Charge transfer with three strictly correlated electrons on 8 sites of a triangular lattice

A finite lattice model has three electrons, at most one per site. Along two unit vectors at 60°, the sites are A (2,0), B (0,1), C (1,1), D (3,1), E (2,2), F (0,3), G (1,3), H (0,4):

     A
  B C   D
       E
    F G
     H

The Coulomb pair energy 120/r is rounded to w = 120, 69, 60, 45, 40, 35 at squared distances r² = 1, 3, 4, 7, 9, 12. For 0 ≤ x ≤ 0.7 the mean occupations are ρ = A 0.3, B 0.5, C x, D 0.7 − x, E x, F 0.7 − x, G 0.1 + x, H 0.7 − x. A plan is a mixture of configurations (lists of occupied sites) with these means, and V(x) is the least mean repulsion of any plan.

The pair energies are
   B   C  D   E  F   G   H
A 69 120 69  60 45  45  35
B    120 40  45 60  45  40
C        60  69 69  60  45
D           120 45  60  40
E               69 120  60
F                  120 120
G                      120

Lower bounds. For a potential u on the sites, let c be the least of repulsion minus summed u over the 56 configurations. Averaging over a plan gives V(x) ≥ c + Σ u_i ρ_i(x), a line of slope u_C + u_E + u_G − u_D − u_F − u_H. Each u below is optimal at the stated x, and a configuration that attains c is in brackets.
1. At x = 0, u = (4, 0, 25, 9, 34, 85, 70, 60) has c = 174 − 123 = 51 (AEF) and Σuρ = 116 − 25x, so V ≥ 167 − 25x.
2. At x = 0.7, u = (39, 60, 99, 21, 90, 33, 75, 0) has c = 174 − 189 = −15 (ABE) and Σuρ = 87 + 210x, so V ≥ 72 + 210x.
3. Lines 1 and 2 cross at x ≈ 0.40, where u = (14, 14, 47, 0, 33, 65, 69, 32) has c = 159 − 97 = 62 (ABG) and Σuρ = 86 + 52x, so V ≥ 148 + 52x.
4. Lines 1 and 3 cross at x ≈ 0.25, where u = (14, 14, 43, 0, 29, 65, 65, 36) has c = 159 − 93 = 66 (ABG) and Σuρ = 88.4 + 36x, so V ≥ 154.4 + 36x.
5. Lines 2 and 3 cross at x ≈ 0.48, where u = (14, 12, 47, 0, 65, 63, 101, 30) has c = 159 − 127 = 32 (ABG) and Σuρ = 85.4 + 120x, so V ≥ 117.4 + 120x.
6. Lines 1 and 4 cross at x ≈ 0.21, where u = (14, 10, 35, 0, 25, 61, 61, 36) has c = 159 − 85 = 74 (ABG) and Σuρ = 83.2 + 24x, so V ≥ 157.2 + 24x.
7. Lines 2 and 5 cross at x ≈ 0.50, where u = (29, 60, 95, 15, 80, 33, 71, 0) has c = 159 − 160 = −1 (ABG) and Σuρ = 79.4 + 198x, so V ≥ 78.4 + 198x.

Upper bounds. At both ends, and wherever the highest line changes, a plan attains it:
x = 0: 0.3 BDH + 0.2 AFH + 0.2 BDF + 0.2 DFH + 0.1 AFG costs 0.3·120 + 0.2·200 + 0.2·145 + 0.2·205 + 0.1·210 = 167.
Lines 1 and 6, x = 9.8/49 = 0.2: 0.3 AFG + 0.2 BDF + 0.2 BEH + 0.2 CDH + 0.1 BDH costs 0.3·210 + 0.2·145 + 0.2·145 + 0.2·145 + 0.1·120 = 162.
Lines 6 and 4, x = 2.8/12 = 7/30: 4/15 AFG + 7/30 BEH + 7/30 CDH + 0.2 BDF + 1/30 ABG + 1/30 BDG costs (4/15)·210 + (7/30)·145 + (7/30)·145 + 0.2·145 + (1/30)·159 + (1/30)·145 = 162.8.
Lines 4 and 3, x = 6.4/16 = 0.4: 0.3 CEH + 0.2 ABG + 0.2 BDG + 0.1 AFG + 0.1 BEF + 0.1 CDF costs 0.3·174 + 0.2·159 + 0.2·145 + 0.1·210 + 0.1·174 + 0.1·174 = 168.8.
Lines 3 and 5, x = 30.6/68 = 0.45: 0.25 ABG + 0.25 BDG + 0.25 CEH + 0.2 CEF + 0.05 AFG costs 0.25·159 + 0.25·145 + 0.25·174 + 0.2·207 + 0.05·210 = 171.4.
Lines 5 and 7, x = 39/78 = 0.5: 0.3 ABG + 0.2 CEF + 0.2 CEH + 0.1 BDG + 0.1 BEG + 0.1 CDG costs 0.3·159 + 0.2·207 + 0.2·174 + 0.1·145 + 0.1·210 + 0.1·180 = 177.4.
Lines 7 and 2, x = 6.4/12 = 8/15: 0.3 ABG + 1/6 BEG + 1/6 CDG + 1/6 CEF + 1/6 CEH + 1/30 BCE costs 0.3·159 + (1/6)·210 + (1/6)·180 + (1/6)·207 + (1/6)·174 + (1/30)·234 = 184.
x = 0.7: 0.5 CEG + 0.3 ABG + 0.2 BCE costs 0.5·249 + 0.3·159 + 0.2·234 = 219.
Mixing neighbouring plans attains it in between, so V is exact throughout. Its greatest sag below its end-to-end chord is 29.03, and relative to that the largest gap was 42% with 2 lines, 8.4% with 3, 7.3% with 4 and 1.2% with 5 or 6.

At a kink two potentials are optimal, so their difference stops a combination of counts n from fluctuating:
x | slope | in every optimal plan
0.2 | −25 → 24 | 19n(ABC) − 15n(FH) = 4
7/30 | 24 → 36 | n(C) − n(ADH) = −1
0.4 | 36 → 52 | n(CEG) − n(H) = 1
0.45 | 52 → 120 | 17n(EG) + n(ACD) = 18
0.5 | 120 → 198 | 26n(BC) + 15n(ADE) = 41
8/15 | 198 → 210 | 5n(AE) + 3n(D) + 2n(CG) = 7, and also n(ACEG) = 2
For any bias b between 120 and 198, V(x) − bx is least at x = 0.5.